13 repelling beads joined by 20 springs

Classical beads a to m move in three dimensions. Each of the springs ab, aj, bc, bk, bl, cd, ch, de, di, ef, el, em, fg, gh, gl, gm, hi, ij, jk, jl has the energy r²/2, and each of the 78 pairs of beads adds 1/r, r being their distance. Springs can cross. Enclose the lowest energy E₀.

Bounds are rounded outwards (lower ones down, upper ones up), the best c down, and energies in other dimensions up. Unless stated otherwise, gaps come from the printed bounds.

For any w > 0, 1/r ≥ m(w) − wr²/2 with m = (3/2)w^(1/3), and equality at w = 1/r³. Giving each pair a weight w leaves Σ m(w) plus a quadratic form in the positions, with the matrix Ω = L − L(w), where L is the springs' graph Laplacian and L(w) that of the weights. So Ω ⪰ 0 proves E₀ ≥ Σ m(w).

Equal weights. The degrees are 2, 4, 3, 3, 4, 2, 4, 3, 3, 4, 2, 4, 2, and det(λ − L) = λ(λ − 2)²(λ − 6)(λ² − 5λ + 3)(λ² − 7λ + 11)²(λ³ − 11λ² + 33λ − 26). Its lowest nonzero root, 0.6972, must cover the eigenvalue 13w of L(w), so w = 0.05363 (rounded down) and E₀ ≥ 44.12.

Paths. There are 20, 34, 20, 4 pairs at graph distances D = 1, 2, 3, 4. Try w = c/D³. By Cauchy–Schwarz a pair's r² is at most D times the sum of r² along a shortest path, so it loads each spring there by c/D², shared equally among such paths. The loads, divided by c, are
bl el gl jl: 1 + (13/3)/4 + (22/5)/9 + 2/16 = 2.6972
bc de gh ij: 1 + 5/4 + 3/9 = 2.5833
cd ch di hi: 1 + 3/4 + (14/5)/9 = 2.0611
ab aj bk ef em fg gm jk: 1 + (7/3)/4 + (12/5)/9 + 1/16 = 1.9125
Loads up to 1 keep Ω ⪰ 0, so c ≈ 0.3708. The unrounded c gives m ≈ 1.0776, 0.5388, 0.3592, 0.2694 and E₀ ≥ 48.13. Testing Ω directly allows c = 0.4867, for 52.70.

Free weights. E is convex in the Gram matrix of the beads, so its minimum in 12 dimensions is easy to find, and its unrounded distances give the best w, here rounded down.
pairs | D | r | w | m | r in 3D
ab aj bk ef em fg gm jk | 1 | 1.274 | 0.483 | 1.1769 | 1.25–1.29
bc de gh ij | 1 | 1.543 | 0.271 | 0.9707 | 1.48–1.58
bl el gl jl | 1 | 1.504 | 0.293 | 0.9963 | 1.46–1.62
cd ch di hi | 1 | 1.325 | 0.43 | 1.1322 | 1.06–1.61
ac ai ck df dm fh hm ik | 2 | 2.523 | 0.0622 | 0.5943 | 2.16–2.82
ak fm | 2 | 1.431 | 0.341 | 1.0480 | 1.38
al fl kl lm | 2 | 2.233 | 0.0897 | 0.6715 | 2.06–2.52
bd bh ce cg dj ei gi hj | 2 | 2.309 | 0.0812 | 0.6495 | 1.99–2.58
be bg ej gj | 2 | 2.769 | 0.0471 | 0.5417 | 2.76–3.03
bj eg | 2 | 1.250 | 0.511 | 1.1992 | 1.21
ci dh | 2 | 1.536 | 0.276 | 0.9766 | 1.37
cl dl hl il | 2 | 1.824 | 0.164 | 0.8211 | 1.57–2.02
ad ah cf cm dk fi hk im | 3 | 3.094 | 0.0337 | 0.4845 | 3.05–3.54
ae ag bf bm ek fj gk jm | 3 | 3.565 | 0.022 | 0.4203 | 3.39–3.86
bi cj dg eh | 3 | 2.074 | 0.112 | 0.7230 | 1.78–2.20
af am fk km | 4 | 4.345 | 0.0121 | 0.3444 | 3.98–4.85
Ω has the diagonal 0.343, 1.546, 0.963, 0.963, 1.546, 0.343, 1.546, 0.963, 0.963, 1.546, 0.343, 1.813, 0.343, and exact elimination finds only the positive pivots 0.343, 0.768, 0.426, 0.425, 0.676, 0.09, 0.03, 0.007, 0.01, 0.008, 0.003, 0.003. So E₀ ≥ 57.85. Weights of 14 digits (0.02 s) give 57.88, and with the best of 150 descents in 3D,
57.88 ≤ E₀ ≤ 58.43.

Relative to the upper bound, the gap is 24% with equal weights, 18% with paths, 9.8% with the best c and 0.94% with free weights. The relaxed optimum spans 6 dimensions (numerically), with Σx² = 25.3, 5.57, 1.96, 1.96, 1.02, 1.02 along its principal axes. The trial has Σx² = 27.8, 7.54, 3.16. Of the gap, from unrounded values, 7.2% is the quadratic form Ω, and the tangents lose 92.8%, led by the rows of cd (33.2%), bd (10.4%) and cl (9.9%). The best energies found in 1D (84.65) and in 2D (60.23) obey the same bound.